Ground-state phase diagram of the hard-core lattice gas on the strained honeycomb lattice

The infinite strained honeycomb lattice has sites (0,0), (0,2), repeated with periods (1,3) and (−1,3), with metric R² = 4x² + y². Each site has an occupation n = 0 or 1, and H = Σ V nᵢnⱼ − Σ μ nᵢ, counting each pair once, with couplings labelled by symmetry class. No two particles may form a pair of class 1 or 2.

class | R² | example | pairs per site
1 | 4 | (0,0) to (0,2) | 1/2
2 | 5 | (1,−1) to (0,0) | 1
3 | 13 | (0,0) to (1,3) | 2
4 | 16 | (0,0) to (2,0) | 1

Bound the ground-state energy per site, E₀, for all real V₃, V₄ and μ.

With spatial averages θ = ⟨n⟩ and P = ⟨nᵢnⱼ⟩, the energy per site is E = −μθ + 2V₃P₃ + V₄P₄. An inequality that holds in every state of a small cluster can be averaged over all the cluster's symmetry images. That makes it a linear constraint on these moments in any configuration, periodic or not. Below, a, b, c, … are the values on a cluster's sites, in order, and brackets give the classes of their pairs.

On the pair a (0,0), b (2,0) [in class 4], L₁ = ⟨b(1−a)⟩ = θ − P₄ ≥ 0.
On the triangle a (0,0), b (2,0), c (1,3) [ac, bc in class 3; ab in 4], the integer N = a+b−c has ⟨N⟩ = θ and ⟨N²⟩ = 3θ − 4P₃ + 2P₄, so N(N−1) ≥ 0 gives L₂ = θ − 2P₃ + P₄ ≥ 0.
On (1,−1), (0,0), (2,0) [ab, ac excluded; bc in 4], (a+b+c−1)(a+b+c−2) ≥ 0 gives L₃ = 1 − 3θ + P₄ ≥ 0.
On (1,−1), (0,0), (0,2) [ab, bc excluded; ac in 3], (a+b+c−1)(a+b+c−2) ≥ 0 gives L₄ = 1 − 3θ + P₃ ≥ 0.
On a (−1,−1), b (1,−1), c (0,0), d (0,2) [ac, bc, cd excluded; ad, bd in 3; ab in 4], N = a+b+c+d has ⟨N⟩ = 4θ and ⟨N²⟩ = 4θ + 4P₃ + 2P₄, so (N−1)(N−2) ≥ 0 gives L₅ = 1 − 4θ + 2P₃ + P₄ ≥ 0.
On a (0,−4), b (−1,−3), c (1,−3), d (−1,−1), e (1,−1), f (−2,0), g (0,0), k (2,0), l (0,2), m (−1,3), o (1,3), add these lines, whose means follow the arrows:
  −2(a + f + k + m + o) − 3(b + c) − 5(d + e) − 6l − 8g → −40θ
  2(bf + ck + dl + el + gm + go) + ad + ae + bg + cg − 2(fm + ko) → 12P₃
  2(fg + gk + mo) → 6P₄
Over 250 allowed states the least sum is −12, so L₆ = 6 − 20θ + 6P₃ + 3P₄ ≥ 0.
On a (0,−4), b (2,−4), c (−1,−3), d (1,−3), e (3,−3), f (−1,−1), g (1,−1), k (3,−1), l (−2,0), m (0,0), o (2,0), p (4,0), r (−2,2), s (0,2), t (2,2), u (4,2), v (−1,3), w (1,3), β (3,3), γ (−1,5), ζ (1,5), η (3,5), κ (0,6), ξ (2,6), add:
  −2(c + e + l + p + r + u + γ + η) − 3(a + b + f + k + v + β + κ + ξ) − 6(d + m + o + s + t + ζ) − 7(g + w) → −90θ
  2(ag + bg + wκ + wξ) + cl + dm + do + ep + fs + gs + gt + kt + mv + mw + ow + oβ + rγ + sζ + tζ + uη → 24P₃
  ab + cd + de + lm + mo + op + rs + st + tu + γζ + ζη + κξ → 12P₄
Over 62,507 allowed states the least sum is −28, so L₇ = 14 − 45θ + 12P₃ + 6P₄ ≥ 0.

These, with the obvious P₃ ≥ 0 and P₄ ≥ 0, enclose a polytope with 10 vertices. As E is linear, its least value at a vertex bounds E₀ from below.

vertex | k with Lₖ = 0 | θ | P₃ | P₄ | E
I | 1, 2, 3, 4 | 1/2 | 1/2 | 1/2 | (2V₃ + V₄ − μ)/2
II | 1, 2 | 0 | 0 | 0 | 0
III | 2, 3, 5 | 1/3 | 1/6 | 0 | (V₃ − μ)/3
IV | 1, 4, 5 | 1/3 | 0 | 1/3 | (V₄ − μ)/3
V | 5 | 1/4 | 0 | 0 | −μ/4
VI | 3, 5, 6 | 3/8 | 3/16 | 1/8 | (3V₃ + V₄ − 3μ)/8
VII | 4, 5, 6 | 3/8 | 1/8 | 1/4 | (2V₃ + 2V₄ − 3μ)/8
VIII | 3, 6, 7 | 2/5 | 7/30 | 1/5 | (7V₃ + 3V₄ − 6μ)/15
IX | 4, 6, 7 | 2/5 | 1/5 | 4/15 | (6V₃ + 4V₄ − 6μ)/15
X | 3, 4, 7 | 4/9 | 1/3 | 1/3 | (6V₃ + 3V₄ − 4μ)/9

Periodic structures realize these:
I: particles only where y ≡ 2 mod 3 (2-site cell).
II: the empty lattice.
III: particles only where 3x − y ≡ 0, 1 mod 9 (6-site cell).
IV: particles only where y ≡ 0, 5 mod 9 (6-site cell).
V: particles only at (0,0), (2,2), with periods (2,6), (−2,6) (8-site cell).
VI: particles only where 3x − 7y ≡ 0, 6, 22, 28, 30, 46 mod 48 (16-site cell).
VII: particles only where 6x + y ≡ 0, 3, 11, 14, 15, 23 mod 24 (16-site cell).
VIII: particles only where 3x + 4y ≡ 0, 2, 5, 11, 15, 17, 21, 27, 30, 32, 36, 41 mod 45 (30-site cell).
IX: particles only where 15x − y ≡ 0, 1, 6, 10, 13, 18, 21, 25, 28, 33, 36, 40 mod 45 (30-site cell).

No structure was found for X, so the bounds do not meet everywhere. At μ = 102, V₃ = 13, V₄ = 14, for example, X and VIII give −32 ≤ E₀ ≤ −479/15, a gap of 0.21% of the range of the realized vertices' energies, −479/15 to 0. A realized vertex is a ground state wherever no adjacent vertex (in brackets) is lower, for example:
III: 4V₃ + 3V₄ ≥ μ (I), μ ≥ V₃ (II), μ ≥ 4V₃ (V), V₃ + 3V₄ ≥ μ (VI).
IV: 6V₃ + V₄ ≥ μ (I), μ ≥ V₄ (II), μ ≥ 4V₄ (V), 6V₃ ≥ 2V₄ + μ (VII).
V: μ ≥ 0 (II), 4V₃ ≥ μ (III), 4V₄ ≥ μ (IV).
VI: μ ≥ V₃ + 3V₄ (III), V₄ ≥ V₃ (VII), 11V₃ + 9V₄ ≥ 3μ (VIII).
VII: 2V₄ + μ ≥ 6V₃ (IV), V₃ ≥ V₄ (VI), 18V₃ + 2V₄ ≥ 3μ (IX).
VIII: 3μ ≥ 11V₃ + 9V₄ (VI), V₄ ≥ V₃ (IX), 9V₃ + 6V₄ ≥ 2μ (X).
IX: 3μ ≥ 18V₃ + 2V₄ (VII), V₃ ≥ V₄ (VIII), 12V₃ + 3V₄ ≥ 2μ (X).

The last table starts from the box in which each moment has its own range, and admits the Lₖ by cluster size. It counts the region's vertices and those that a structure realizes. The searches whose results were kept took 2 s.

inequalities | vertices | realized | relative volume
none | 8 | 1 | 80.3
up to 2 sites | 6 | 1 | 40.1
up to 3 sites | 5 | 4 | 1.11
up to 4 sites | 6 | 5 | 1.003
up to 11 sites | 8 | 7 | 1.0005
up to 24 sites | 10 | 9 | 1.0000